Quantum Max Cut on a 3-regular graph with 10 vertices and 15 edges

On 10 qubits, hᵢⱼ = (1 − SWAPᵢⱼ)/2 projects on a singlet. Bound the top eigenvalue λ of Σ hᵢⱼ over the 15 edges 1–2, 1–6, 1–10, 2–3, 2–4, 3–4, 3–8, 4–5, 5–6, 5–10, 6–7, 7–8, 7–9, 8–9, 9–10.

Bounds are rounded outwards (lower ones down, upper ones up). Percentages come from the printed bounds, and the share of λ that the matching achieves is rounded down.

Any state's score bounds λ from below. A maximum cut, {1,3,5,7,9} | {2,4,6,8,10}, misses 2–4, 7–9, and scores 13/2 as a product state. Singlets on the matching 1–2, 3–8, 4–5, 6–7, 9–10 leave 1/4 on the other edges, and score 5 + 10/4 = 7.5.

From above, a star of d edges has Σh ≤ (d+1)/2, so the positive parts of 2⟨h⟩ − 1 form a fractional matching. Its dual, yᵢ + yⱼ ≥ 1 with y = 1/2 on every vertex, gives λ ≤ (15 + 5)/2 = 10.

Squares of Hermitian operators are nonnegative, and expand by h² = h and {hᵢⱼ, hᵢₖ} = (hᵢⱼ + hᵢₖ − hⱼₖ)/2. Images are under the 8 symmetries generated by (6 10)(7 9), (1 5)(2 4) and (1 6)(2 7)(3 8)(4 9)(5 10).
  (5 − 3h₁,₂ − 2(h₁,₆ + h₁,₁₀))² = 25 − 15h₁,₂ − 11(h₁,₆ + h₁,₁₀) − 3(h₂,₆ + h₂,₁₀) − 2h₆,₁₀, weight 11, 4 images
  (8 − 5h₁,₂ − 3h₂,₃ − 4h₂,₄)² = 64 − 37.5h₁,₂ − 25.5h₂,₃ − 32h₂,₄ − 7.5h₁,₃ − 10h₁,₄ − 6h₃,₄, weight 2, 4 images
  (7 − 3(h₂,₃ + h₃,₄) − 5h₃,₈)² = 49 − 21(h₂,₃ + h₃,₄) − 30h₃,₈ − 4.5h₂,₄ − 7.5(h₂,₈ + h₄,₈), weight 4, 2 images
  (3 − 2(h₂,₃ + h₂,₄ + h₃,₄))² = 9 − 6(h₂,₃ + h₂,₄ + h₃,₄), weight 16, 2 images
The weighted sum is ≥ 0, with constant 4×11×25 + 4×2×64 + 2×4×49 + 2×16×9 = 2292. Dropping non-edges, each coefficient of −h should reach 242:
  1–2, 4–5, 6–7, 9–10: 11×15 + 2×37.5 = 240, short by 2 each
  1–6, 1–10, 5–6, 5–10: 2×11×11 = 242
  2–3, 3–4, 7–8, 8–9: 2×25.5 + 2×6 + 4×21 + 16×6 = 243
  2–4, 7–9: 2×2×32 + 4×4.5 + 16×6 = 242
  3–8: 2×4×30 = 240, short by 2
Since h ≤ 1, λ ≤ (2292 + 10)/242 < 9.5124.

Diagonalization certifies 8.63229 ≤ λ ≤ 8.63230. Measured from the lower end, the stars are 16% off and these squares 10%. At level k of a hierarchy, a semidefinite program finds the best sum of squares of degree-k polynomials in Paulis or swaps:
  Pauli level 1 (12 moments): λ ≤ 12.0784, 40% off
  swap level 1 (121 moments): λ ≤ 8.8997, 3.1% off
  Pauli level 2 (121 moments, 0.1 s): λ ≤ 8.6768, 0.52% off
  swap level 1 plus products of two edges (364 moments, 0.4 s): λ ≤ 8.63230, <0.001% off

Uncertified ⟨h⟩ at swap level 1 (in brackets, the top eigenstate), for one edge of each symmetry class: 0.79 (0.79) on 1–2, 0.54 (0.53) on 1–6, 0.55 (0.62) on 2–3, 0.34 (0.12) on 2–4, 0.72 (0.63) on 3–8.

Total spin 5 scores 0. For each lower total spin S, the top eigenvalue, and its bound from swap level 1 with ⟨hS²⟩ = S(S+1)⟨h⟩ imposed:
  S = 4, irrep [9,1], dimension 10 − 1 = 9: x/2 ≈ 2.736, where x³ − 11x² + 35x − 26 = 0; bound 2.803
  S = 3, irrep [8,2], dimension 45 − 10 = 35: 5.106; bound 5.353
  S = 2, irrep [7,3], dimension 120 − 45 = 75: 6.959; bound 7.245
  S = 1, irrep [6,4], dimension 210 − 120 = 90: 8.067; bound 8.426
  S = 0, irrep [5,5], dimension 252 − 210 = 42: 8.632; bound 8.887
Only S = 0 has a bound reaching λ.

By the printed squares alone, the matching achieves 7.5/9.5124 ≥ 78.8% of λ.